The best order of 9 unequal parallel dipoles on a ring

9 classical particles move on a circle of radius 1: 4 of kind A (moment q = 1), 3 of kind B (moment q = 6) and 2 of kind C (moment q = 9). A pair at chord distance r adds qq′/r³. Find the order in the ground state, and enclose its energy E₀.

Bounds, including the cost of other orders, are rounded outwards (lower ones down, upper ones up), and the closest rival's energy down and its slack up. Percentages come from the printed bounds.

Clusters first. Each pair is best off diametrically opposite, which gives AA 6 × 0.125, AB 12 × 0.75, AC 8 × 1.125, BB 3 × 4.5, BC 6 × 6.75, CC 1 × 10.125. So E₀ ≥ 82.875. The sum of a triple's three such pair energies has the minimum (certified as below) AAA 0.577 (×4), AAB 2.255 (×18), AAC 3.181 (×12), ABB 7.991 (×12), ABC 11.163 (×24), ACC 15.601 (×4), BBB 20.785 (×1), BBC 27.509 (×6), BCC 36.079 (×3). Each pair lies in 7 triples, and dividing the total by 7 gives E₀ ≥ 114.47. The 126 clusters of 4, divided by 21, give 151.04. The 126 clusters of 5, divided by 35, give 194.53.

In a fixed cyclic order a pair's angle θ stays between 0 and 2π, and with r = 2 sin(θ/2) its energy has a second derivative of at least (3/32)qq′. Under shifts δ with Σqδ = 0, the pairs' Taylor terms ½ × (3/32)qq′(δ − δ′)² add up to (15/8)Σqδ², as Σq = 40. So trial angles with net torques G (per radian) bound their whole order by E ≥ E_trial − Σ (2/15)G²/q. Take ABACABBAC at 0, 36.47, 72.95, 113.24, 153.59, 190.15, 242.8, 279.36, 319.7 degrees. For each later particle, a row gives the distance, the pair energy and the torque on that particle, each calculated from the angles.
A₁ | 0.626, 24.4783, 111.447 | 1.189, 0.595, 1.207 | 1.67, 1.9321, 1.91 | 1.947, 0.1355, 0.048 | 1.992, 0.7589, −0.101 | 1.707, 1.2061, −1.104 | 1.294, 0.4614, −0.816 | 0.689, 27.521, −112.503
B₂ | 0.626, 24.4589, 111.326 | 1.242, 28.1935, 53.386 | 1.706, 1.2076, 1.107 | 1.947, 4.874, 1.709 | 1.947, 4.8743, −1.71 | 1.706, 1.2078, −1.108 | 1.242, 28.1935, −53.386
A₃ | 0.689, 27.5406, 112.613 | 1.294, 0.4614, 0.816 | 1.707, 1.2061, 1.104 | 1.992, 0.7589, 0.101 | 1.947, 0.1355, −0.048 | 1.67, 1.9318, −1.909
C₄ | 0.69, 27.423, 111.951 | 1.244, 28.0635, 53.006 | 1.809, 9.1164, 6.441 | 1.985, 1.1501, 0.21 | 1.947, 10.9759, −3.871
A₅ | 0.627, 24.3041, 110.362 | 1.404, 2.166, 3.294 | 1.78, 0.1773, 0.136 | 1.985, 1.1501, 0.21
B₆ | 0.887, 51.5991, 156.432 | 1.404, 2.166, 3.294 | 1.809, 9.1175, 6.443
B₇ | 0.627, 24.3041, 110.362 | 1.244, 28.0728, 53.033
A₈ | 0.69, 27.4426, 112.061
particle | G | slack
A₁ | −0.088 | 0.0010
B₂ | 0.123 | 0.00034
A₃ | −0.144 | 0.0028
C₄ | 0.172 | 0.00044
A₅ | −0.08 | 0.00085
B₆ | −0.089 | 0.00018
B₇ | 0.059 | 7.7×10⁻⁵
A₈ | −0.031 | 0.00013
C₉ | 0.078 | 9.0×10⁻⁵
The rows' pair energies sum to 57.0883 + 93.0096 + 32.0343 + 76.7289 + 27.7975 + 62.8826 + 52.3769 + 27.4426. The minimum for ABACABBAC is therefore in [429.3547, 429.3607].

trial for ABACABBAC | lower | upper | gap/E₀
equal spacing | −5790 | 462 | 1500%
equilibrium rounded to 5° | −92 | 433 | 122%
equilibrium rounded to 1° | 350 | 430 | 19%
equilibrium rounded to 0.1° | 428.76 | 429.37 | 0.14%
Measured from the final upper bound, the cluster bounds leave 81%, 73%, 65% and 55%.

The closest rival, ABABBACAC, taken at 0, 36.4, 72.4, 108.4, 160.9, 197.5, 237.9, 278.8, 319.7, has the torques −0.543, 0.589, −0.52, −0.279, 1.2, −0.082, −1.149, 0.032, 0.75, so it can't go below its energy less its slack, 430.072 − 0.146 = 429.926. Certifying all 76 orders (up to rotation and reflection) at their equilibria, in interval arithmetic, took 0.2 s. The table has the lowest 14 and the highest two.
rank | order | spacings, each to the nearest degree | E, at least
1 | ABACABBAC | 36, 36, 40, 40, 37, 53, 37, 40, 40 | 429.3606
2 | ABABBACAC | 36, 36, 36, 53, 37, 40, 41, 41, 40 | 430.071
3 | ABABCABAC | 36, 36, 36, 58, 40, 36, 36, 40, 40 | 431.71
4 | ABABACABC | 36, 36, 36, 36, 40, 40, 37, 58, 40 | 431.91
5 | ABABABCAC | 36, 36, 36, 36, 36, 58, 41, 41, 40 | 432.66
6 | AACABBBAC | 23, 39, 40, 36, 53, 53, 36, 40, 39 | 434.78
7 | ABABABACC | 36, 36, 36, 36, 36, 36, 40, 64, 40 | 435.80
8 | AABBBACAC | 23, 35, 52, 53, 36, 40, 41, 41, 39 | 436.22
9 | AACABBABC | 23, 39, 40, 36, 52, 36, 36, 58, 39 | 436.92
10 | AACABABBC | 23, 39, 40, 36, 36, 36, 53, 58, 39 | 437.30
11 | AABCABBAC | 23, 35, 58, 40, 36, 52, 36, 40, 39 | 437.77
12 | AABBACABC | 23, 35, 52, 36, 40, 40, 36, 58, 39 | 437.87
13 | AABBACBAC | 23, 35, 52, 36, 40, 58, 36, 40, 39 | 437.99
14 | AABBCABAC | 23, 35, 52, 58, 40, 36, 36, 40, 39 | 438.17
75 | AAAABCBCB | 22, 22, 22, 34, 56, 57, 57, 56, 34 | 468.84
76 | AAAABBCCB | 22, 22, 22, 34, 51, 57, 63, 57, 34 | 470.47
The first equilibrium's energy is at most 429.3607. So 429.3606 ≤ E₀ ≤ 429.3607, and the ground state is ABACABBAC. Any inequivalent order costs at least 0.71 more, about 0.17% of E₀.